Do 5fσ and 5gπ cross in BH⁵⁺?

An electron in ℝ³ has H = −½Δ − 5/r_A − 1/r_B in atomic units, with A and B fixed R apart. In ξ = (r_A+r_B)/R and η = (r_B−r_A)/R, the level 5fσ has axial angular momentum m = 0, one node in ξ and 3 nodes in η, and 5gπ has m = 1, no node in ξ and 3 nodes in η (the names are those of the united atom). Are their energies E(R) ever equal?

Bounds are rounded outwards (lower ones down, upper ones up). The column "apart by at least" and the percentage come from the printed bounds.

5fσ starts from charge 6's 5f as −18/25 − 0.009143R². 2sσ, 3pσ, 4dσ and 5fσ never cross, so at large R they end at −25/8 (n = 2 on A), −25/18 (n = 3 on A), −25/32 (n = 4 on A) and −1/2 (n = 5 on A), 5fσ with parabolic numbers n₁ = 1, n₂ = 3. There it is about −1/2 − 1/R − 3/R².
5gπ starts from charge 6's 5g as −18/25 − 0.003532R². 2pπ, 3dπ, 4fπ and 5gπ never cross, so at large R they end at −25/8 (n = 2 on A), −25/18 (n = 3 on A), −25/32 (n = 4 on A) and −1/2 (n = 5 on A), 5gπ with parabolic numbers n₁ = 0, n₂ = 3. There it is about −1/2 − 1/R − 9/(2R²).
These series put 5fσ lower at small R and 5gπ lower at large R.

With E = −2p²/R², 2r_Ar_B(H−E) is the sum of X = −∂(ξ²−1)∂ + m²/(ξ²−1) + p²(ξ²−1) − 6Rξ on ξ > 1 and Y = −∂(1−η²)∂ + m²/(1−η²) + p²(1−η²) − 4Rη on |η| < 1. 5fσ pairs X's second eigenvalue α with Y's fourth β, and 5gπ the lowest with the fourth. As α + β grows with p and vanishes at the level, a level is above a trial energy exactly when its α + β > 0 there. On Laguerre and Legendre series, X and Y are diagonal plus a sum of squares. Dropping the squares beyond a cut gives exact floors under α and β, and zeroing the coefficients beyond it gives ceilings.
At R = 4 and p = 2.55, 5fσ has α ≤ −18.28 and β ≤ 18.01, so α + β ≤ −0.27; 5gπ has α ≥ −23.8 and β ≥ 24.7, so α + β ≥ 0.9. So 5fσ < −2(2.55/4)² < 5gπ.
At R = 6 and p = 3.7, 5fσ has α ≥ −24.2 and β ≥ 24.7, so α + β ≥ 0.5; 5gπ has α ≤ −30.8 and β ≤ 30.4, so α + β ≤ −0.4. So 5gπ < −2(3.7/6)² < 5fσ.
Hence they cross between 4 and 6. At 6, cuts at N Laguerre and L Legendre terms give:
N | L | 5gπ | 5fσ | apart by at least | time
3 | 5 | [−1.13, −0.69] | [−1.04, −0.66] | overlap | 10 ms
3 | 7 | [−0.825, −0.766] | [−0.785, −0.730] | overlap | 10 ms
4 | 9 | [−0.7753, −0.7737] | [−0.7477, −0.7447] | 0.026 | 10 ms
4 | 11 | [−0.7739, −0.7738] | [−0.7453, −0.7450] | 0.0285 | 10 ms

Bisecting [4, 6], with cuts that enclose each level to 1/30 of their difference before rounding:
R | 5fσ | 5gπ | lower | N, L (each the larger of the two levels')
5 | [−0.7888, −0.7884] | [−0.7801, −0.7800] | 5fσ | 4, 10
5.5 | [−0.768, −0.766] | [−0.779, −0.778] | 5gπ | 4, 10
5.2 | [−0.77994, −0.77993] | [−0.78007, −0.78006] | 5gπ | 5, 12
5.1 | [−0.7844, −0.7842] | [−0.7802, −0.7801] | 5fσ | 5, 10
5.15 | [−0.7822, −0.7821] | [−0.7802, −0.7801] | 5fσ | 5, 11
5.18 | [−0.78081, −0.78079] | [−0.78010, −0.78009] | 5fσ | 5, 11
5.19 | [−0.78037, −0.78036] | [−0.78008, −0.78007] | 5fσ | 5, 11
A crossing lies in [5.19, 5.2], a range of 0.19%. The product RE falls as R grows, by the virial theorem, so the energy there is between 5.2×(−0.77994)/5.19 ≥ −0.7815 and 5.19×(−0.78036)/5.2 ≤ −0.7788, using long cuts for 5fσ's floor at 5.2 and its ceiling at 5.19.

There, uncertified, 5fσ has kinetic energy 0.554, ⟨ξ⟩ = 1.57 and ⟨η⟩ = −0.42 in its eigenfunctions of X and Y, and 5gπ has 0.772, 1.56 and −0.22, so the slopes differ by 0.218/5.19 ≈ 0.042.

Since RE falls, on a stretch [x, y] the difference 5fσ − 5gπ is at least (y × 5fσ's floor at y − x × 5gπ's ceiling at x)/y:
on [11.44, 12], (11.44×0.638 − 12×0.604)/12 ≥ 0.00422;
on [10.81, 11.44], (10.81×0.651 − 11.44×0.61)/11.44 ≥ 0.00514;
on [10.1, 10.81], (10.1×0.668 − 10.81×0.618)/10.81 ≥ 0.00612;
on [9.32, 10.1], (9.32×0.689 − 10.1×0.628)/10.1 ≥ 0.00779;
on [8.5, 9.32], (8.5×0.712 − 9.32×0.642)/9.32 ≥ 0.00735;
on [7.73, 8.5], (7.73×0.734 − 8.5×0.66)/8.5 ≥ 0.00750;
on [7.09, 7.73], (7.09×0.752 − 7.73×0.681)/7.73 ≥ 0.00873;
on [6, 6.24], (6×0.773 − 6.24×0.736)/6.24 ≥ 0.00726.
With 2 more such stretches, not shown, that excludes a crossing from 6 to 12.